Critical couplings of the tail 1/r⁵ with interior r in two dimensions, from Birman–Schwinger traces

In the continuum in two dimensions, H = −∇² − g v(r) (ħ = 1, mass ½), with v(r) = r for r < 1 and v(r) = 1/r⁵ beyond. Bound states with |m| = 1 appear at couplings g₁ < g₂ < …. Bound the first two from the sums Tₙ = Σⱼ gⱼ⁻ⁿ, then repeat for |m| = 2 and for |m| = 3.

Bounds are rounded outwards (lower ones down, upper ones up). Percentages come from the printed numbers.

At zero energy and r < 1 the radial function is r f, with f″ + 3f′/r = −g v f and f(0) = 1, and for r > 1 the decaying radial function is h/r, with h″ − h′/r = −g v h and h(∞) = 1. They match when the Jost function D(g) = f h + (f′h − f h′)/2, at r = 1, vanishes. In f = Σ(−g)ⁿfₙ and h = Σ(−g)ⁿhₙ, each order multiplies by v and then turns r^p into r^(p+2)/((p + 2)(p + 4)) inside, and r^(−p) into r^(2−p)/((p − 2)p) outside. With D = Σ(−g)ⁿdₙ:

f₁ = r³/15 and h₁ = 1/(15r³), so at r = 1, f₁ = 1/15, f₁′ = 1/5, h₁′ = −1/5
d₁ = 1/6 + 1/6 = 1/3 ≈ 0.3333333
f₂ = r⁶/720 and h₂ = 1/(720r⁶), so at r = 1, f₂ = 1/720, f₂′ = 1/120, h₂′ = −1/120
d₂ = 1/180 + 4/225 + 1/180 = 13/450 ≈ 0.02888889
f₃ = r⁹/71280 and h₃ = 1/(71280r⁹), so at r = 1, f₃ = 1/71280, f₃′ = 1/7920, h₃′ = −1/7920
d₃ = 1/12960 + 11/21600 + 11/21600 + 1/12960 = 19/16200 ≈ 0.001172840
d₄ = 19/684288, d₅ = 31/71850240, d₆ = 1147/241847907840

Decimals are shown rounded, and later steps use unrounded values. D is the determinant Π(1 − g/gⱼ) of a positive kernel, so T₁ = d₁, T₂ = d₁T₁ − 2d₂, and so on by Newton's identities:

T₂ = 1/9 − 13/225 = 4/75 ≈ 0.05333333
T₃ = 4/225 − 13/1350 + 19/5400 = 7/600 ≈ 0.01166667
T₄ = 7/1800 − 26/16875 + 19/48600 − 19/171072 = 3469/1320000 ≈ 0.002628030
T₅ ≈ 0.0005944264, T₆ ≈ 0.0001345389

Positivity means Tₙ^(−1/n) < g₁ < Tₙ₋₁/Tₙ. By Bonferroni's inequalities, the first zero of D cut off at order n is a lower bound for odd n and an upper one for even n. A validated node count gives 4.41767685 < g₁ < 4.41767687, and brackets give each printed bound's relative error, from the middle of that interval.

n | Tₙ^(−1/n) | Tₙ₋₁/Tₙ | zero at order n
1 | 3.00 (32%) | none | 3.00 (32%)
2 | 4.330 (2.0%) | 6.25 (41%) | none
3 | 4.4091 (0.19%) | 4.58 (3.7%) | 4.350 (1.5%)
4 | 4.4166 (0.024%) | 4.440 (0.51%) | 4.4228 (0.12%)
5 | 4.41753 (0.0033%) | 4.4212 (0.080%) | 4.41743 (0.0056%)
6 | 4.417657 (0.00045%) | 4.41825 (0.013%) | 4.4176859 (0.00020%)

Four traces also define a 2×2 Ritz problem, (T₁ − gT₂)(T₃ − gT₄) = (T₂ − gT₃)², or g² − (25125/401)g + 103400/401 = 0. Its roots G₁ ≈ 4.42842 and G₂ ≈ 58.227 give g₁ ≤ 4.429, 2.0 times closer than T₃/T₄, and g₂ ≤ 58.3. Taking G₂⁻⁴ ≈ 8.70×10⁻⁸ out of T₄ raises that trace's bound from 4.416644 to g₁ ≥ 4.416680, which removes 3.5% of its error. Taking G₁⁻² ≈ 0.050992 out of T₂ gives g₂ ≥ 20.6, which is 20% below the node count's g₂ ≈ 25.638.

For |m| = 2, the divisors are (p + 2)(p + 6) and (p − 2)(p + 2), and D = f h + (f′h − f h′)/4:
f₁ = r³/21 and h₁ = 1/(21r³), so at r = 1, f₁ = 1/21, f₁′ = 1/7, h₁′ = −1/7
d₁ = 1/12 + 1/12 = 1/6 ≈ 0.1666667
f₂ = r⁶/1260 and h₂ = 1/(1260r⁶), so at r = 1, f₂ = 1/1260, f₂′ = 1/210, h₂′ = −1/210
d₂ = 1/504 + 5/882 + 1/504 = 17/1764 ≈ 0.009637188
f₃ = r⁹/147420 and h₃ = 1/(147420r⁹), so at r = 1, f₃ = 1/147420, f₃′ = 1/16380, h₃′ = −1/16380
d₃ = 1/45360 + 13/105840 + 13/105840 + 1/45360 = 23/79380 ≈ 0.0002897455
d₄ = 667/123832800
T₂ = 1/36 − 17/882 = 5/588 ≈ 0.008503401
T₃ = 5/3528 − 17/10584 + 23/26460 = 1/1470 ≈ 0.0006802721
T₄ = 1/8820 − 85/1037232 + 23/476280 − 667/30958200 = 2179/37455600 ≈ 0.00005817555
Then g² − (86142/703)g + 904540/703 = 0, so 11.450 ≤ g₁ ≤ 11.60 and, from T₂, 30.5 ≤ g₂ ≤ 111.0.

For |m| = 3, the divisors are (p + 2)(p + 8) and (p − 2)(p + 4), and D = f h + (f′h − f h′)/6:
f₁ = r³/27 and h₁ = 1/(27r³), so at r = 1, f₁ = 1/27, f₁′ = 1/9, h₁′ = −1/9
d₁ = 1/18 + 1/18 = 1/9 ≈ 0.1111111
f₂ = r⁶/1944 and h₂ = 1/(1944r⁶), so at r = 1, f₂ = 1/1944, f₂′ = 1/324, h₂′ = −1/324
d₂ = 1/972 + 2/729 + 1/972 = 7/1458 ≈ 0.004801097
f₃ = r⁹/262440 and h₃ = 1/(262440r⁹), so at r = 1, f₃ = 1/262440, f₃′ = 1/29160, h₃′ = −1/29160
d₃ = 1/104976 + 5/104976 + 5/104976 + 1/104976 = 1/8748 ≈ 0.0001143118
d₄ = 11/6298560
T₂ = 1/81 − 7/729 = 2/729 ≈ 0.002743484
T₃ = 2/6561 − 7/13122 + 1/2916 = 1/8748 ≈ 0.0001143118
T₄ = 1/78732 − 7/531441 + 1/78732 − 11/1574640 = 223/42515280 ≈ 5.245173×10⁻⁶
Then g² − (8343/41)g + 160380/41 = 0, so 20.896 ≤ g₁ ≤ 21.50 and, from T₃, 41.8 ≤ g₂ ≤ 182.

In these two cases node counts give g₁ ≈ 11.469 and 20.989, and g₂ ≈ 41.127 and 59.343, so g₂/g₁ goes from 5.80 to 3.59 and 2.83. Bargmann's 1/T₁ now falls short of g₁ by 48% and 57%, and T₂^(−1/2) by 5.4% and 9.0%. These intervals don't order the second |m| = 1 level and the first |m| = 3 level, which the node count puts at g ≈ 25.638 and 20.989.